Weighted cluster bounds for the Kondo–Heisenberg model on the chain of face-sharing octahedra at n = 1

Spin-½ electrons move on an infinite one-dimensional lattice with sites A, B and C in each cell. Each site i also has a localized spin ½, labelled i′. Each cell's bonds, with the far end's cell offset in brackets, are of two types:
  α (in triangles): A–B, A–C, B–C, with t = 1, J′ = 2
  β (between triangles): A–B(1), A–C(1), B–A(1), B–C(1), C–A(1), C–B(1), with t = 0.25, J′ = 0.12
Each site has six bonds.

  H = Σ_bonds [−t T_ij + J′ S_i′·S_j′] + Σ_sites J_K S_i·S_i′,

with T_ij = Σ_σ (c†_iσ c_jσ + h.c.), n_i = n_i↑ + n_i↓ and S_i the spin at i. Here J_K = 4. There is n = 1 electron per site, and e is the ground-state energy per site. How well do clusters of 2 to 5 sites bound e from below?

Bounds are rounded outwards (lower ones down, upper ones up), and levels are rounded down unless marked “about”. Unless stated otherwise, gaps and percentages come from the printed numbers.

Single bonds. Sharing each site's terms equally among its bonds writes H as a sum of two-site operators h.
  α, 3 per cell: h = −T_12 + 2 S_1′·S_2′ + (2/3)(S_1·S_1′ + S_2·S_2′). With N = 0 to 4 electrons the lowest levels are −1.5, −2/3 − (1/3)√31 ≥ −2.5226, −3.5499, −2/3 − (1/3)√31 ≥ −2.5226 and −1.5.
  β, 6 per cell: h = −0.25 T_12 + 0.12 S_1′·S_2′ + (2/3)(S_1·S_1′ + S_2·S_2′). The levels are −0.09, −0.6556, −1.0850, −0.6556 and −0.09.
The minima add, so e ≥ [3 × (−3.5499) + 6 × (−1.085)]/3 = −5.7199.

Upper bounds come from trial states. Uncorrelated sites, filled at random so as to minimize just the on-site terms, have energy −3. A Fermi sea among frozen local spins (hardly any net spin) gives e ≤ −1.8325. Matrix-product states of bond dimension 16, 40 and 100 give e ≤ −3.3695, −3.3744 and −3.3755. A gap is the distance from a lower bound to −3.3755, relative to the energy −3 + 3.3755 = 0.3755 gained over the uncorrelated sites.

Anderson's clusters. Averaging a ground state over the lattice's symmetries keeps its energy and gives equivalent terms equal means. All sites are equivalent. So if a cluster operator h has the same total coefficient, for each type of term, as one cell of H − μ Σ n_i, then 3e − 3μ = ⟨h⟩, which is at least the lowest level λ of h over all sectors of particle number and Sᶻ. Each bound has its own best μ, and a cluster's means refer to a mixture of the lowest states of h with the right density. The table gives the lower bound on e when each total is shared equally, and when the shares are optimized. Sites are named by position, so B1 is site B of cell 1.
row | sites | shape | bonds | largest sector | equal weights | optimized | gap | seconds
(a) | A0 B0 C1 | triangle | 1α 2β | 56 | −4.7987 | −4.2057 | 221% | 0.1
(b) | A0 B0 C0 A1 | two triangles | 3α 2β | 346 | −3.5785 | −3.4649 | 24% | 0.4
(c) | A0 B0 C0 A1 B1 | four triangles | 4α 4β | 2252 | −3.5352 | −3.4107 | 9.4% | 3
(d) | A0 A1 B1 C1 A2 | three triangles | 3α 4β | 2252 | −3.6619 | −3.4120 | 9.7% | 2
With equal weights (d) loses to some smaller cluster. Optimized, (b) with 4 sites beats every equal-weight row.

Number the sites as listed, from 1. Row (a) has bonds α 12, β 13 23. Its optimized weights, at μ = 2.16, round to
  h = −3 T_12 − 1.5(T_13 + T_23)/2 + 12(S_1·S_1′ + S_2·S_2′)/2 + 6 S_1′·S_2′ + 0.72(S_1′·S_3′ + S_2′·S_3′)/2 − 6.39(n_1 + n_2)/2 − 0.09 n_3.
With 0, 1, 2, … electrons the lowest levels are about −4.50, −11.57, −19.092, −19.098, −19.099, −18.00, −17.46. The proved minimum gives e ≥ [−19.0990 + 2.16 × 3]/3 ≥ −4.2064. A separate certificate, not shown, has less rounded coefficients, and its own minimum over all particle numbers gives −4.2057.

Row (b) has bonds α 12 13 23, β 24 34. Its optimized weights, at μ = −0.04, round to
  h = −1.68(T_12 + T_13)/2 − 1.32 T_23 − 1.5(T_24 + T_34)/2 + 0.78 S_1·S_1′ + 11.25(S_2·S_2′ + S_3·S_3′)/2 − 0.03 S_4·S_4′ + 3.16(S_1′·S_2′ + S_1′·S_3′)/2 + 2.84 S_2′·S_3′ + 0.72(S_2′·S_4′ + S_3′·S_4′)/2 + 0.17 n_1 − 0.05 n_4.
The levels are about −2.13, −6.51, −9.85, −10.269, −10.275, −10.268, −9.34, −6.04, −1.89. The proved minimum gives e ≥ [−10.2748 − 0.04 × 3]/3 ≥ −3.4650. A separate certificate with less rounded coefficients gives −3.4649.

Row (c) has bonds α 12 13 23 45, β 15 24 34 35. In its certificate, at μ = 0.09, h is the sum over rows of the coefficient times the average of the operators.
operators | equal share | mean at equal shares (uncertified) | optimized coefficient, rounded
T_ij on α bonds, total −3:
  T_12 | 1/4 | 0.61 | −0.44
  T_13, T_23 | 1/2 | 0.61 | −2.54
  T_45 | 1/4 | 0.84 | −0.02
T_ij on β bonds, total −1.5:
  T_15, T_24 | 1/2 | 0.16 | −0.34
  T_34, T_35 | 1/2 | 0.18 | −1.16
S_i·S_i′, total 12:
  S_1·S_1′, S_2·S_2′ | 2/5 | −0.59 | 3.41
  S_3·S_3′ | 1/5 | −0.59 | 8.59
  S_4·S_4′, S_5·S_5′ | 2/5 | −0.61 | 0
S_i′·S_j′ on α bonds, total 6:
  S_1′·S_2′ | 1/4 | −0.16 | 1.33
  S_1′·S_3′, S_2′·S_3′ | 1/2 | −0.16 | 4.66
  S_4′·S_5′ | 1/4 | −0.28 | 0.01
S_i′·S_j′ on β bonds, total 0.72:
  S_1′·S_5′, S_2′·S_4′ | 1/2 | −0.02 | 0.17
  S_3′·S_4′, S_3′·S_5′ | 1/2 | −0.01 | 0.55
n_i, total −0.27:
  n_1, n_2 | 2/5 | 1.00 | −0.4
  n_3 | 1/5 | 1.00 | 0.16
  n_4, n_5 | 2/5 | 1.00 | −0.03
The levels are about −2.02, −7.93, −9.21, −10.492, −10.500, −10.503, −10.505, −10.504, −9.40, −8.66, −2.56. The proved minimum gives e ≥ [−10.5050 + 0.09 × 3]/3 ≥ −3.4117. A separate certificate with less rounded coefficients gives −3.4107. Equal weights let ⟨T_45⟩ exceed ⟨T_13⟩ by 0.23, and the optimum brings both to about 0.50.

Reweighting (c) gains 0.1245, or 78% of its gap at equal weights. By the unrounded bounds of separate runs, reweighting only S_i·S_i′ with S_i′·S_j′ gives 49% of that gain, only T_ij gives 6% and only n_i gives under 1%. Reweighting all but S_i·S_i′ with S_i′·S_j′ gives 6%, all but T_ij gives 49% and all but n_i gives 99%.

The gap 0.0352 of (c) splits among the terms of H by the difference of their uncertified means:
term | coefficient per site | mean in the bound | in the best trial state | part of the gap
T_ij on α bonds | −1 | 0.4988 | 0.4976 | 0.0012
T_ij on β bonds | −0.5 | 0.1997 | 0.0682 | 0.0658
S_i·S_i′ | 4 | −0.6337 | −0.6442 | −0.0420
S_i′·S_j′ on α bonds | 2 | −0.1362 | −0.1329 | 0.0066
S_i′·S_j′ on β bonds | 0.24 | −0.0203 | −0.0055 | 0.0036

Result: −3.4107 ≤ e ≤ −3.3755, a gap of 9.4%. The lower bound comes from the separate certificate for row (c).